Quantum free energy of a tilted Mexican hat at T = 1/3

With ħ and Boltzmann's constant 1, H = (p_x² + p_y²)/2 + V on the whole plane, and V = −4x² + x − 4y² + (x² + y²)². Bound F = −T ln Z, where Z = tr e^(−H/T).

Bounds are rounded outwards (lower ones down, upper ones up), and the gaps between them come from the printed numbers, unless stated otherwise.

Expanded, V = x⁴ + 2x²y² + y⁴ − 4x² − 4y² + x.

Take a Gaussian state centred at (−6/5, 0) with covariances [3/20, 0; 0, 13/40] in position and [5/3, 0; 0, 4/5] in momentum. By Wick, ⟨x⁴⟩ ≈ 3.4371, ⟨x²y²⟩ ≈ 0.51675, ⟨y⁴⟩ ≈ 0.3169, ⟨x²⟩ ≈ 1.5900 and ⟨y²⟩ ≈ 0.3250, so ⟨H⟩ ≈ 1.2333 + 3.4371 + 1.0335 + 0.3169 − 6.3600 − 1.3000 − 1.2000 ≈ −2.8392. The covariances' product has eigenvalues (n + ½)² = 1/4, 13/50, and those Bose occupations give the entropy S = Σ[(n + 1)ln(n + 1) − n ln n] ≈ 0.0556. Any state has ⟨H⟩ − TS ≥ F (Gibbs–Bogoliubov), so F ≤ −2.8577.

Oscillator states |n,m⟩ of frequencies 18/5 and 8/5 about (−6/5, 0) have ⟨H⟩ ≈ 0.11574n² + 0.34722nm + 0.58594m² + 3.3782n + 0.85955m − 2.8543, whose lowest values are −2.854, −1.409, 0.640, 1.209, 2.432, 4.365. By Peierls's inequality their Boltzmann factors sum to at most Z, so all those with n, m ≤ 17 together give F ≤ −2.8586.

From below, V = (1/2)x² + (1/2)y² + x − 81/16 + P with P = (x² + y² − 9/4)² ≥ 0. Dropping P lowers every level, and leaves a harmonic well with floor −89/16 at (−1, 0) and ω² = 1, 1. The floor plus Σ T ln(2 sinh(ω/2T)), about −5.56250 + 0.48298 + 0.48298, gives F ≥ −4.5966.

Golden–Thompson, tr e^(A+B) ≤ tr e^A e^B, puts F above its classical value: Z ≤ (T/2π) ∫e^(−V/T). The first factor is 0.05305, and interval arithmetic puts the integral at most 7.711×10⁶, so F ≥ −4.3073.

Jensen's inequality for paths about their centroid (Feynman–Hibbs) smears V with variance 1/(12T) = 1/4 into x⁴ + 2x²y² + y⁴ − 2x² − 2y² + x − 3/2. The same formula then bounds Z from below, with an integral of at least 30816, so F ≤ −2.4664.

Another split, picked for its gap in a larger basis, is V = (8/3)x² + (8/3)y² + x − 100/9 + P with P = (x² + y² − 10/3)². Now keep P, and let Π project on the harmonic well's states of few quanta. The levels of ΠHΠ bound F from above. Replacing P by the smaller PΠ(ΠPΠ)⁻¹ΠP (Bazley–Fox) bounds it from below, and changes only finitely many harmonic levels, so the rest sum exactly. Gaps are relative to the estimated mean energy above V's minimum, Δ ≈ 2.45.
quanta | states | F ≥ | F ≤ | gap/Δ | time
1 | 3 | −4.984 | −1.216 | 154% | <0.01 s
2 | 6 | −3.677 | −2.492 | 48% | <0.01 s
4 | 15 | −3.124 | −3.039 | 3.5% | <0.01 s
6 | 28 | −3.104 | −3.068 | 1.5% | <0.01 s
8 | 45 | −3.0975 | −3.0915 | 0.24% | 0.01 s
12 | 91 | −3.09576 | −3.09536 | 0.016% | 0.03 s
16 | 153 | −3.095679 | −3.095666 | 0.00053% | 0.06 s
22 | 276 | −3.0956768 | −3.0956764 | 1.6×10⁻⁵% | 0.2 s
With 28 states the first levels lie in [−3.08, −3.04], [−2.21, −2.13], [−1.60, −1.53], [−0.83, −0.73], [−0.69, −0.60], [0.53, 0.68]. With the first split, 45 states would leave an unrounded gap of 4.9% of Δ. That split's harmonic bound beats the first row's lower bound.

These are the bounds on F over a range of temperatures, with each simple method's parameters chosen anew.
T | harmonic: F ≥ | classical: F ≥ | 276 states | Gaussian: F ≤ | Peierls: F ≤ | Hibbs: F ≤
2/3 | −4.893 | −4.131 | [−3.316, −3.315] | −2.923 | −2.930 | −3.123
1/3 | −4.597 | −4.308 | [−3.096, −3.095] | −2.857 | −2.858 | −2.466
1/6 | −4.560 | −4.642 | [−3.070, −3.069] | −2.854 | −2.856 | −1.710
1/12 | −4.558 | −4.927 | [−3.069, −3.068] | −2.854 | −2.857 | 0.528